A quantum dot of six unit cubes in two layers

Layer 1:
· A B
C D ·

Layer 2:
· · ·
E F ·

Layers are stacked along z, with x to the right and y up the page. Bound the lowest eigenvalue λ of the continuum −∇² in the union of A to F, with ψ = 0 on its surface. Is the seven-point finite-difference eigenvalue a bound here?

Bounds are rounded outwards (lower ones down, upper ones up). Gaps come from the printed bounds.

Enlarging the dot lowers λ, so the enclosing 3×2×2 box gives λ ≥ π²(1/9 + 1/4 + 1/4) ≥ 6.031. The ball of the same volume 6, with a radius just under 1.1273, lies lower too (Faber–Krahn), so λ ≥ π²/1.1273² ≥ 7.766. Along a wall-to-wall chord of length ℓ, the kinetic energy is at least π²/ℓ² per unit probability. Summed over the axis-parallel chords through a point, 1/ℓ² is 1/4 + 1/4 + 1/4 = 3/4 in D; 1/4 + 1/4 + 1 = 3/2 in A, C, E and F; 1/4 + 1 + 1 = 9/4 in B. So λ ≥ 3π²/4 ≥ 7.402.

A plane section, which costs at least its own lowest level (certified separately), can replace two of the chords. Each cube then pays for its section and for the chord normal to it.

normal | sections and their lower bounds | a cheapest cube | λ ≥
x | ADF 9.58; CE 12.33; B 19.73 | A: 9.58 + π²/4 | 12.04
y | CDEF 4.93; AB 12.33 | D: 4.93 + π²/4 | 7.39
z | ABCD 8.58; EF 12.33 | C: 8.58 + π²/4 | 11.04

The inscribed 2×1×2 box CDEF gives λ ≤ 3π²/2 ≤ 14.81. A better trial state mixes the normalized ground states of two boxes, each extended by zero: u₁ on CDEF (2×1×2, level 14.81) and u₂ on AD (1×2×1, level 22.21). Where they overlap, (∫uᵢuⱼ, ∫∇uᵢ·∇uⱼ) is (0.216, 1.61) for u₁u₂. These are rounded to the safe side, and ψ = 5u₁ + u₂ has ∫ψ² ≥ 28.16 and ∫|∇ψ|² ≤ 408.56, so λ ≤ 14.51.

Hersch's method gives each shared face its own number p, and adds p∫ψ² over that face to the energy on one side and −p∫ψ² on the other, which changes nothing in total. Each cube then separates into intervals with these Robin coefficients at their ends (∞ at walls), and λ is at least the lowest cube's level. The table gives each interval's two coefficients and its ground state, with rounded constants and coordinates measured within the cube, and adds up the exact levels, each rounded down.

cube | x ends: ground state | y | z | level ≥
A | (∞, 2.6): sin(2.40x) | (−1.7, ∞): sinh(1.55(1−y)) | (∞, ∞): sin(πz) | 5.74 − 2.42 + 9.86 = 13.18
B | (−2.6, ∞): sinh(2.57(1−x)) | (∞, ∞): sin(πy) | (∞, ∞): sin(πz) | −6.61 + 9.86 + 9.86 = 13.11
C | (∞, −1): x | (∞, ∞): sin(πy) | (∞, 0.4): sin(1.79z) | 9.86 + 3.20 = 13.06
D | (1, ∞): sin(2.03(1−x)) | (∞, 1.7): sin(2.22y) | (∞, 1): sin(2.03z) | 4.11 + 4.94 + 4.11 = 13.16
E | (∞, −0.4): sin(1.26x) | (∞, ∞): sin(πy) | (−0.4, ∞): sin(1.26(1−z)) | 1.59 + 9.86 + 1.59 = 13.04
F | (0.4, ∞): sin(1.79(1−x)) | (∞, ∞): sin(πy) | (−1, ∞): (1−z) | 3.20 + 9.86 = 13.06

Hence λ ≥ 13.04, set by E, which beats the planes' 12.04. Subdividing tightens this. Each row below uses the optimal p on its grid for the lower bound, and Rayleigh–Ritz with piecewise triquadratic functions for the upper one. Graded parts grow as 1:3:5 from both ends.

parts per side | numbers p | functions | lower | upper | gap/upper | time
1 | 6 | 13 | 13.12 | 14.33 | 8.4% | 9 ms
2 equal | 96 | 219 | 13.49 | 14.14 | 4.6% | 30 ms
4 equal | 960 | 2359 | 13.76 | 14.04 | 2.0% | 0.2 s
4 graded | 960 | 2359 | 13.83 | 14.03 | 1.4% | 0.2 s
6 graded | 3456 | 8723 | 13.916 | 14.010 | 0.67% | 1.0 s

On a box, the seven-point Laplacian always underestimates λ. On this region it gives, in floating point:

spacing | inner points | eigenvalue | verdict
1/2 | 13 | 12.566 | too low
1/3 | 74 | 13.504 | too low
1/4 | 219 | 13.794 | too low
1/6 | 905 | 13.965 | inside the enclosure
1/8 | 2359 | 14.007 | inside the enclosure
1/12 | 8723 | 14.025 | too high

It errs on both sides, so it is no bound of either kind.